A spin-8 Bose gas with collision energies 0, 0, 2, 4, 5, 5, 5, 8, 8: bounds for all particle numbers

N bosons of spin f = 8 share one spatial mode, so each has 17 states. With n_F the number of pairs of total spin F = 0, 2, 4, 6, 8, 10, 12, 14, 16,
H = 2 n₄ + 4 n₆ + 5 n₈ + 5 n₁₀ + 5 n₁₂ + 8 n₁₄ + 8 n₁₆.
Bound the ground-state energy E_N for every N, and the energy per pair e = lim 2E_N/N².

Bounds are rounded outwards (lower ones down, upper ones up), and the certificate's constant and x_F terms down. Gaps and percentages come from the printed numbers, and pair fractions are rounded to sum to 1.

The energy per pair is linear in the fractions x_F of pairs with each F, and any condensate bounds it from above. In one Zeeman state the x_F are squared Clebsch–Gordan coefficients, and the energies are about 8 for |8⟩, 8 for |7⟩, 6.954 for |6⟩, 6.625 for |5⟩, 6.455 for |4⟩, 6.169 for |3⟩, 5.744 for |2⟩, 5.364 for |1⟩ and 5.275 for |0⟩. The lowest has x = (1/17, 24/323, 324/4199, 600/7429, 490/5681, 3528/37145, 23716/215441, 163592/1151495, 1840410/6678671). Among all superpositions of two Zeeman states, the following have the two lowest interior minima. The state √p |8⟩ + √(1 − p) |−8⟩ has at most 8 p² + 8 (1 − p)² + 2.5210306 p(1 − p), which is at most 4.630258 at p = 1/2. The state √p |1⟩ + √(1 − p) |−1⟩ has at most 5.3638430 p² + 5.3638430 (1 − p)² + 9.5809385 p(1 − p), which is at most 5.077157 at p = 1/2. A search over all 17 amplitudes finds nothing below the best of these, so e ≤ 4.630258, with x ≈ (0.0588, 0.2064, 0.1610, 0.0607, 0.0119, 0.0012, <10⁻⁴, <10⁻⁴, 0.5000).

For k = 1, …, 16, the rank-k multipole's square, N + 2 Σ R_k(F) n_F with the 6j symbol R_k(F) = 17{8 8 F; 8 8 k}, isn't negative. So G_k = Σ R_k(F) x_F ≥ −1/(N − 1), which tends to 0. Minimizing over the x_F under such conditions bounds e from below. Start from e ≥ 0 at x₀ = 1, and each time impose the violated one that gains most. Only the closest runners-up are named, and bounds come from the unrounded minima.
1. G₁ = (−72 x₀ − 69 x₂ − 62 x₄ − 51 x₆ − 36 x₈ − 17 x₁₀ + 6 x₁₂ + 33 x₁₄ + 64 x₁₆)/72 is −1 there. Imposing G₁ ≥ 0 gives e ≥ 4.150375, at x₂ = 64/133 and x₁₆ = 69/133. In its place, G₃ (which was −1.0) would give 3.145454, G₅ (which was −1.0) would give 1.216553 and G₁₅ (which was −1.0) would give 0.555555.
2. G₃ = (−1596 x₀ − 1211 x₂ − 469 x₄ + 301 x₆ + 714 x₈ + 505 x₁₀ − 231 x₁₂ − 735 x₁₄ + 784 x₁₆)/1596 is −0.110 there. Imposing G₃ ≥ 0 gives e ≥ 4.502409, at x₂ ≈ 0.367, x₁₀ ≈ 0.188 and x₁₆ ≈ 0.445. In its place, G₁₅ (which was −0.084) would give 4.364561, G₅ (which was −0.12) would give 4.339401 and G₇ (which was −0.0090) would give 4.180705.
3. G₁₀ ≈ x₀ − 0.4232 x₂ + 0.212 x₄ − 0.0932 x₆ + 0.0551 x₈ − 0.1218 x₁₀ + 0.343 x₁₂ + 0.0667 x₁₄ + 0.0009 x₁₆ is −0.178 there. Imposing G₁₀ ≥ 0 gives e ≥ 4.605572, at x₀ ≈ 0.120, x₂ ≈ 0.217, x₁₀ ≈ 0.232 and x₁₆ ≈ 0.431. In its place, G₅ (which was −0.15) would give 4.560839.
4. G₅ = (−65208 x₀ − 28457 x₂ + 18326 x₄ + 24409 x₆ − 8844 x₈ − 21593 x₁₀ + 14586 x₁₂ + 5577 x₁₄ + 10816 x₁₆)/65208 is −0.220 there. Imposing G₅ ≥ 0 gives e ≥ 4.606140, at x₀ ≈ 0.041, x₂ ≈ 0.196, x₄ ≈ 0.224, x₁₀ ≈ 0.051 and x₁₆ ≈ 0.488. In its place, G₉ (which was −0.12) would give 4.606090.
5. G₁₄ ≈ x₀ − 0.182 x₂ − 0.2851 x₄ + 0.3483 x₆ + 0.2886 x₈ + 0.0667 x₁₀ + 0.0055 x₁₂ + 0.0001 x₁₄ + 5×10⁻⁷ x₁₆ is −0.055 there. Imposing G₁₄ ≥ 0 gives e ≥ 4.629857, at x₀ ≈ 0.05846, x₂ ≈ 0.20757, x₄ ≈ 0.15994, x₆ ≈ 0.06101, x₈ ≈ 0.01274 and x₁₆ ≈ 0.50028. In its place, G₈ (which was −0.038) would give 4.623003.
6. G₁₂ ≈ x₀ − 0.4939 x₂ + 0.3465 x₄ − 0.2138 x₆ − 0.008 x₈ + 0.343 x₁₀ + 0.0961 x₁₂ + 0.0055 x₁₄ + 4×10⁻⁵ x₁₆ is −0.00177 there. Imposing G₁₂ ≥ 0 gives e ≥ 4.630118, at x₀ ≈ 0.05866, x₂ ≈ 0.20651, x₄ ≈ 0.16022, x₆ ≈ 0.06221, x₈ ≈ 0.00939, x₁₀ ≈ 0.00341 and x₁₆ ≈ 0.49960. In its place, G₇ (which was −0.00069) would give 4.629994.
7. G₉ = (−17480 x₀ + 5175 x₂ + 690 x₄ − 3915 x₆ + 5084 x₈ − 5309 x₁₀ + 5110 x₁₂ + 2761 x₁₄ + 64 x₁₆)/17480 is −0.00161 there. Imposing G₉ ≥ 0 gives e ≥ 4.630221, at x₀ ≈ 0.059, x₂ ≈ 0.206, x₄ ≈ 0.161, x₆ ≈ 0.061, x₈ ≈ 0.012, x₁₀ ≈ 0.001 and x₁₆ ≈ 0.500. In its place, G₁₃ (which was −0.00047) would give 4.630221.
All 16 now hold. As Σ x_F = 1,
2 x₄ + 4 x₆ + 5 x₈ + 5 x₁₀ + 5 x₁₂ + 8 x₁₄ + 8 x₁₆ ≥ 4.6302216 + 2.113803 G₁ + 2.880442 G₃ + 0.4560385 G₅ + 0.6346085 G₁₄ + 0.2500688 G₁₂ + 0.06461607 G₉ + 0.4621025 x₁₂ + 3.6767965 x₁₄,
so for every N, 4.6302216 N(N − 1) − 6.39957687 N ≤ 2E_N ≤ 4.630258 N(N − 1). This certificate is rounded.

Unrounded, the best condensate has, for k ≤ 8, G₁ = 0, G₂ ≈ 0.70, G₃ = 0, G₄ ≈ 0.30, G₅ = 0, G₆ ≈ 0.079, G₇ = 0, G₈ ≈ 0.012. With its energy rounded up to 4.630258, the excess of 0.0000364 over 4.6302216 comes from the certificate's terms (multiplier times value in the unrounded state), led by 0.4621025·5.16×10⁻⁵ for x₁₂ (66%), 0.2500688·3.51×10⁻⁵ for G₁₂ (24%) and 3.6767965·7.72×10⁻⁷ for x₁₄ (8%). The other 2% is rounding and smaller terms.

Any q of the bosons have at least the q-particle ground energy, so that energy per pair also bounds e. It can be taken for the plain H, or after subtracting the best multiples of the G_k.
q | levels | e ≥, plain | e ≥, with G_k | gap | time
2 | 9 | 0.000000 | 4.630221 | 0.0033% | 4 ms
3 | 41 | 2.946332 | 4.630221 | 0.0033% | 20 ms
4 | 177 | 2.946332 | 4.630236 | 0.0020% | 4 s
Gaps are shares of 881/153 − 4.630258, the gain over the mean pair energy. So 4.630236 ≤ e ≤ 4.630258, with the lower bound from the row q = 4, whose own certificate isn't printed. With the energy capped at that upper bound, the linear program proves that the optimal condensate has 0.058 ≤ x₀ and a spin per boson, √(72 G₁), of at most 0.03.

At finite N, the bounds on E_N are:
N | ≥ (same certificate) | ≥ (linear program at this N) | ≤ (diagonalization) | ≤ (condensate)
4 | 14.9 | 16.2 | 17.7 | 27.8
5 | 30.3 | 31.7 | 36.4 | 46.4
6 | 50.2 | 51.7 | 54.6 | 69.5
8 | 104.0 | 105.8 | 109.9 | 129.7